Temple's inequality by Wick ordering in two dimensions

(a) A particle in two dimensions has H = −∇² + V with V = 2x⁴ − x²y²/2 + 2y⁴ + x² (ħ²/2m = 1). E₀ is its lowest energy. Enclose E₀ from the mean and variance of H in a Gaussian.
(b) As in (a), with V = 2x⁴ − x²y² + 2y⁴ + x².
(c) As in (a), with V = 2x⁴ − 2x²y² + 2y⁴ + x².

Bounds are rounded outwards (lower ones down, upper ones up), and energy variances are rounded up. Gaps and percentages come from the rounded numbers as printed.

(a) The ground state is unchanged by every reversal of coordinates that keeps V; let E₁ be the next such level. With V₀ = 4x² + 4y²,
  V − V₀ = 2(x² − y²/8 − 3/4)² + (63/32)(y² − 10/9)² − 32/9
V₀'s first such excited state is the one that grows as x² times its Gaussian, at 2 + 2 + 4 + 4 = 12, so E₁ ≥ 12 − 32/9 = 76/9 = ρ. If E₁ ≥ ρ, then (H − E₀)(H − ρ) ≥ 0, so a state of mean energy η < ρ and variance σ² gives Temple's bounds η − σ²/(ρ − η) ≤ E₀ ≤ η.

If a Gaussian φ² gives x the variance α, the Wick powers :x²: = x² − α, :x³: = x³ − 3αx and :x⁴: = x⁴ − 6αx² + 3α² are orthogonal, with ⟨(:xⁿ:)²⟩ = n!αⁿ. Mixed powers are their products. In them, the constant term of Hφ/φ is η and the rest gives σ².

Take φ = e^(−x² − y²), with variances (1/4, 1/4). Then
  Hφ/φ = 2x⁴ − x²y²/2 + 2y⁴ − 3x² − 4y² + 4
    = 2:x⁴: − (1/2):x²y²: + 2:y⁴: − (1/8):x²: − (9/8):y²: + 95/32
  σ² = 2²(3/32) + (1/2)²(1/64) + 2²(3/32) + (1/8)²(1/8) + (9/8)²(1/8) ≤ 0.915
with 41% of that from :x⁴:. So η = 95/32 and E₀ ≥ 95/32 − 0.915/(76/9 − 95/32) > 2.801.

So 2.801 ≤ E₀ ≤ 2.969, a gap of 5.8% of the zero-point energy. Numerically (uncertified) E₀ ≈ 2.9057. On the same scale the lower bound misses it by 3.6%, and the upper by 2.2%.

(b) With V₀ = 4x² + 4y²,
  V − V₀ = 2(x² − y²/4 − 3/4)² + (15/8)(y² − 19/15)² − 62/15
V₀'s first such excited state is the one that grows as x² times its Gaussian, at 2 + 2 + 4 + 4 = 12, so E₁ ≥ 12 − 62/15 > 39/5 = ρ.

Take φ = e^(−x² − y²), with variances (1/4, 1/4). Then
  Hφ/φ = 2x⁴ − x²y² + 2y⁴ − 3x² − 4y² + 4
    = 2:x⁴: − :x²y²: + 2:y⁴: − (1/4):x²: − (5/4):y²: + 47/16
  σ² = 2²(3/32) + (1/64) + 2²(3/32) + (1/4)²(1/8) + (5/4)²(1/8) ≤ 0.969
with 39% of that from :x⁴:. So η = 47/16 and E₀ ≥ 47/16 − 0.969/(39/5 − 47/16) > 2.738.

So 2.738 ≤ E₀ ≤ 2.938, a gap of 7.0% of the zero-point energy. Numerically (uncertified) E₀ ≈ 2.8661. On the same scale the lower bound misses it by 4.5%, and the upper by 2.5%.

(c) With V₀ = 9x²/4 + 9y²/4,
  V − V₀ = 2(x² − y²/2 − 5/16)² + (3/2)(y² − 23/24)² − 151/96
V₀'s first such excited state is the one that grows as x² times its Gaussian, at 3/2 + 3/2 + 3 + 3 = 9, so E₁ ≥ 9 − 151/96 > 37/5 = ρ.

Take φ = e^(−x² − y²), with variances (1/4, 1/4). Then
  Hφ/φ = 2x⁴ − 2x²y² + 2y⁴ − 3x² − 4y² + 4
    = 2:x⁴: − 2:x²y²: + 2:y⁴: − (1/2):x²: − (3/2):y²: + 23/8
  σ² = 2²(3/32) + 2²(1/64) + 2²(3/32) + (1/2)²(1/8) + (3/2)²(1/8) ≤ 1.13
with 33% of that from :x⁴:. So η = 23/8 and E₀ ≥ 23/8 − 1.13/(37/5 − 23/8) = 19007/7240 > 2.625.

So 2.625 ≤ E₀ ≤ 2.875, a gap of 9.0% of the zero-point energy. Numerically (uncertified) E₀ ≈ 2.7801. On the same scale the lower bound misses it by 5.6%, and the upper by 3.4%.